A strict-correlation bound on the ground state of four electrons hopping on 8 sites of a square lattice

A finite lattice model has four spin-½ electrons, at most two per site. The sites are A (0,0), B (0,1), C (1,1), D (2,1), E (0,2), F (1,2), G (1,3), H (2,3):

  A
  B C D
  E F
    G H

The Coulomb pair energy 120/r is rounded to w = 120, 85, 60, 54, 42, 38, 33 at squared distances r² = 1, 2, 4, 5, 8, 10, 13. A pair on one site has w = 180. A trap 6r² around F gives the rounded site energies v = A 30, B 12, C 6, D 12, E 6, F 0, G 6, H 12. With n_i counting the particles on site i, the Hamiltonian is Ĥ = T + Σ v_i n_i + W, where W is the total repulsion and T hops with amplitude −t = −50 along the bonds AB, BC, BE, CD, CF, EF, FG, GH. E₀ is its lowest eigenvalue.

Bounds are rounded outwards (lower ones down, upper ones up). Gaps come from the printed numbers.

The pair energies are
    A   B   C   D   E   F   G   H
A 180 120  85  54  60  54  38  33
B     180 120  60 120  85  54  42
C         180 120  85 120  60  54
D             180  54  85  54  60
E                 180 120  85  54
F                     180 120  85
G                         180 120
H                             180

Upper bounds. Without hopping, the best configuration (list of occupied sites) is ADEH, with repulsion 54 + 60 + 33 + 54 + 60 + 54 = 315 and site energy 60, so E₀ ≤ 375. A trial vector from diagonalizing 784 states of least |S_z| gives E₀ ≤ 167.34, with ⟨n⟩ = A 0.54, B 0.55, C 0.44, D 0.33, E 0.28, F 0.41, G 0.73, H 0.73 (rounding makes them total 4.01). Gaps are relative to the 207.66 that hopping gains.

Lower bounds. For any potential u, Ĥ = (T + Σ (v_i + u_i) n_i) + (W − Σ u_i n_i). The first part describes free fermions, and is at least the sum of its lowest filled levels, which are rounded down here. The second is classical, and is at least its minimum over the 266 configurations.
1. Take u = 0. The filled levels sum to −2·111.15 − 2·55.00 = −332.30. The classical minimum is 315, at ADEH. So E₀ ≥ −17.30 (gap 89%).
2. Take u = −v, which leaves bare hopping. The filled levels sum to −2·117.82 − 2·64.59 = −364.82. The classical minimum is 315 + 60 = 375, at ADEH. So E₀ ≥ 10.18 (gap 76%).
3. Take the mean field of the trial occupations, Σ_{j≠i} w_ij ⟨n_j⟩ + 90⟨n_i⟩, rounded and shifted: u = (0, 64, 86, 17, 68, 116, 60, 27). The filled levels sum to −2·39.69 − 2·6.69 = −92.76. The classical minimum is 371 − 181 = 190, at ACEH. So E₀ ≥ 97.24 (gap 34%).
4. Maximize over u, which is Kohn–Sham theory with the strictly correlated functional, and round: u = (0, 60, 70, 3, 51, 104, 70, 29). The filled levels sum to −2·49.12 − 2·3.43 = −105.10. The classical minimum is 371 − 150 = 221, at ACEH (tied with ACGH, ADEG, BCGH, BDFG and BDFH). So E₀ ≥ 115.90 (gap 25%).

Before u is rounded, mixtures of the free ground states and of the classical minima share one density, A 0.43, B 0.57, C 0.49, D 0.51, E 0.33, F 0.35, G 0.61, H 0.71 (uncertified). The determinant of the filled levels is itself a trial state, with energy at most 188.1. The gap of 51.44 has two sources: the trial vector lies 13.70 above step 4's sum of levels and 37.74 above its classical minimum. Eight of the vector's likeliest configurations are
configuration | repulsion W | Σu | W − Σu above its minimum | probability
BCGH | 120 + 54 + 42 + 60 + 54 + 120 = 450 | 229 | 0 | 0.050
ACGH | 85 + 38 + 33 + 60 + 54 + 120 = 390 | 169 | 0 | 0.041
BDGH | 60 + 54 + 42 + 54 + 60 + 120 = 390 | 162 | 7 | 0.036
ACFH | 85 + 54 + 33 + 120 + 54 + 85 = 431 | 203 | 7 | 0.034
ADFH | 54 + 54 + 33 + 85 + 60 + 85 = 371 | 136 | 14 | 0.028
ABGH | 120 + 38 + 33 + 54 + 42 + 120 = 407 | 159 | 27 | 0.027
ADGH | 54 + 38 + 33 + 54 + 60 + 120 = 359 | 102 | 36 | 0.025
ABFH | 120 + 54 + 33 + 85 + 42 + 85 = 419 | 193 | 5 | 0.024

Changing the hopping, with u optimized anew and each gap relative to that hopping's gain:
t | E₀ ≥, with u = 0 | E₀ ≥, best u | E₀ ≤ | gap
2 | 321.6 | 374.188 | 374.538 | 76%
8 | 284.3 | 362.18 | 367.72 | 76%
20 | 199.7 | 306.81 | 331.97 | 58%
50 | −17.3 | 115.90 | 167.34 | 25%
80 | −235.6 | −94.68 | −37.97 | 14%
200 | −1110.5 | −956.90 | −898.31 | 4.6%